Confining the equilibrium size of ¹A₁ in two electrons on six charges 1/3 (pentagonal pyramid)

Two electrons move in the continuum around fixed point charges: X(1) is the apex of a pentagonal pyramid with every edge R, and X(2), X(3), X(4), X(5) and X(6) go round its base. In atomic units Ĥ = h₁ + h₂ + 1/r₁₂ + C/R, with h = −∇²/2 − (1/3)/r_X(1) − (1/3)/r_X(2) − (1/3)/r_X(3) − (1/3)/r_X(4) − (1/3)/r_X(5) − (1/3)/r_X(6). Here C/R is the centres' exact repulsion, so C is 10·(1/9)/1 + 5·(1/9)/1.618 ≈ 1.454. The point group is C5v, with X(1) at (0, 0, 0.44)R and X(2) at (0.85, 0, −0.09)R and the others placed by symmetry. E(R) is the lowest level in ¹A₁ (totally symmetric). Where is its minimum, with the shape held fixed?

Bounds are rounded outwards (lower ones down, upper ones up), C is rounded down in the bound for small R, and each chord's constant term comes from its rounded slope. Gaps and percentages come from the printed numbers, and the gaps are rounded up.

At each size, h is replaced by certified lower bounds on its levels, and 1/r₁₂ by the smaller (Q r₁₂ Q)⁻¹ on a set Q of orbital pairs. That is Bazley's lower bound on E, and it also gives a ρ below the next level. A normalized ψ of K correlated Gaussians gives the upper bound λ, with residual r = (Ĥ − λ)ψ. For a shift c that makes Ĥ + c positive, (Ĥ − E)(Ĥ − ρ)/(Ĥ + c) ≥ 0. This weighted form of Temple's inequality puts E within the gap μ(ρ + c)/(ρ − λ) of λ, for a certified μ ≥ ⟨r|(Ĥ + c)⁻¹|r⟩, rounded up far enough to cover the rounding of λ. An uncertified scan with a small basis locates the well and guides the choice of sizes. At R = 2.02, where ρ = −0.208 and c = 1.47:

K | λ | weighted gap
8 | −0.4282 | 0.00188·1.262/0.2202 ≤ 0.0108
16 | −0.42882 | 0.000290·1.262/0.22082 ≤ 0.00166
32 | −0.428913 | 3.86×10⁻⁵·1.262/0.220913 ≤ 0.000221
64 | −0.4289269 | 4.02×10⁻⁶·1.262/0.2209269 ≤ 0.0000230
128 | −0.42892824 | 5.33×10⁻⁷·1.262/0.22092824 ≤ 0.00000305

The well's lowest upper bound is U = −0.42892824, at R = 2.02. Other sizes, each with its own c, can do with fewer Gaussians where they lie well above that:

R | Bazley | ρ | K | λ | weighted gap | best lower bound L | seconds
1.2 | −0.3558 | −0.005 | 16 | −0.33835 | 0.000318·1.853/0.33335 ≤ 0.00177 | −0.34012 | 11
1.82 | −0.4358 | −0.184 | 32 | −0.426225 | 3.87×10⁻⁵·1.367/0.242225 ≤ 0.000219 | −0.426444 | 14
1.975 | −0.4371 | −0.203 | 128 | −0.42882525 | 5.33×10⁻⁷·1.291/0.22582525 ≤ 0.00000305 | −0.42882830 | 76
2.006 | −0.4370 | −0.206 | 128 | −0.42892283 | 5.57×10⁻⁷·1.279/0.22292283 ≤ 0.00000320 | −0.42892603 | 72
2.02 | −0.4368 | −0.208 | 128 | −0.42892824 | 5.33×10⁻⁷·1.262/0.22092824 ≤ 0.00000305 | −0.42893129 | 84
2.027 | −0.4366 | −0.209 | 128 | −0.42892229 | 6.29×10⁻⁷·1.264/0.21992229 ≤ 0.00000362 | −0.42892591 | 82
2.06 | −0.4363 | −0.211 | 128 | −0.42882013 | 5.61×10⁻⁷·1.253/0.21782013 ≤ 0.00000323 | −0.42882336 | 74
2.25 | −0.4328 | −0.226 | 32 | −0.426231 | 3.92×10⁻⁵·1.178/0.200231 ≤ 0.000231 | −0.426462 | 16
3.5 | −0.3812 | −0.274 | 8 | −0.37777 | 0.00152·0.691/0.10377 ≤ 0.01013 | −0.3812 | 8.8
7.5 | −0.2559 | −0.226 | 8 | −0.2547 | 0.00175·0.371/0.0287 ≤ 0.0227 | −0.2559 | 7.0
16 | −0.1665 | −0.165 | 8 | −0.1652 | 0.000859·0.505/0.0002 ≤ 2.1690 | −0.1665 | 9.1

Scaling lengths by R turns R²Ĥ into a kinetic energy plus R times a fixed potential, so R²E is concave and lies above its chords. Between sizes a and b, R²(E − U) is therefore at least its own chord less |U|(R − a)(b − R). Give each size with L > U the reach w = R√((L − U)/|U|), rounded down. By Cauchy–Schwarz, E stays above U between two sizes whose reaches add up to more than the step between them:

R | L − U | w | w + next w, against the step
1.2 | 0.08880824 | 0.546 | 0.684 > 0.62
1.82 | 0.00248424 | 0.138 | 0.1681 > 0.155
1.975 | 0.00009994 | 0.0301 | 0.03465 > 0.031
2.006 | 0.00000221 | 0.00455 | —
2.02 | −0.00000305 | no reach | —
2.027 | 0.00000233 | 0.00472 | 0.03692 > 0.033
2.06 | 0.00010488 | 0.0322 | 0.2022 > 0.19
2.25 | 0.00246624 | 0.17 | 1.33 > 1.25
3.5 | 0.04772824 | 1.16 | 5.92 > 4
7.5 | 0.17302824 | 4.76 | 17.26 > 8.5
16 | 0.26242824 | 12.5 | —

For small R, uniting the centres and dropping the electrons' repulsion (1s², charge 2) gives E ≥ −4 + 1.4544/R, which is at least 0.84 up to R = 0.3. Its reach there is 0.515, and 1.061 > 0.9 joins it to R = 1.2. For large R, the lowest level of h is above −0.1628 at R = 16 and never falls on stretching (Lieb and Simon), so from there on E ≥ −0.3256 > U. Over all R, then, E is lowest between R = 2.006 and 2.027 (±0.52%). The chords there, rounded down to R²E ≥ 1.74113508 − 1.72838927R and 1.74989746 − 1.73272708R, keep E above −0.4289342 and −0.4289313, so that minimum is in [−0.4289342, −0.42892824]. The minimum is between 0.31781712 and 0.3178231 below separated centres with one 1s electron on a charge 1/3 and one 1s electron on another charge 1/3 (−1/18 − 1/18 = −1/9), a depth known to ±0.00094%. Other ways of breaking up, or of changing shape, may lie lower. Bazley's bounds alone first exceed U at R = 1.2 and 3.5, going outwards.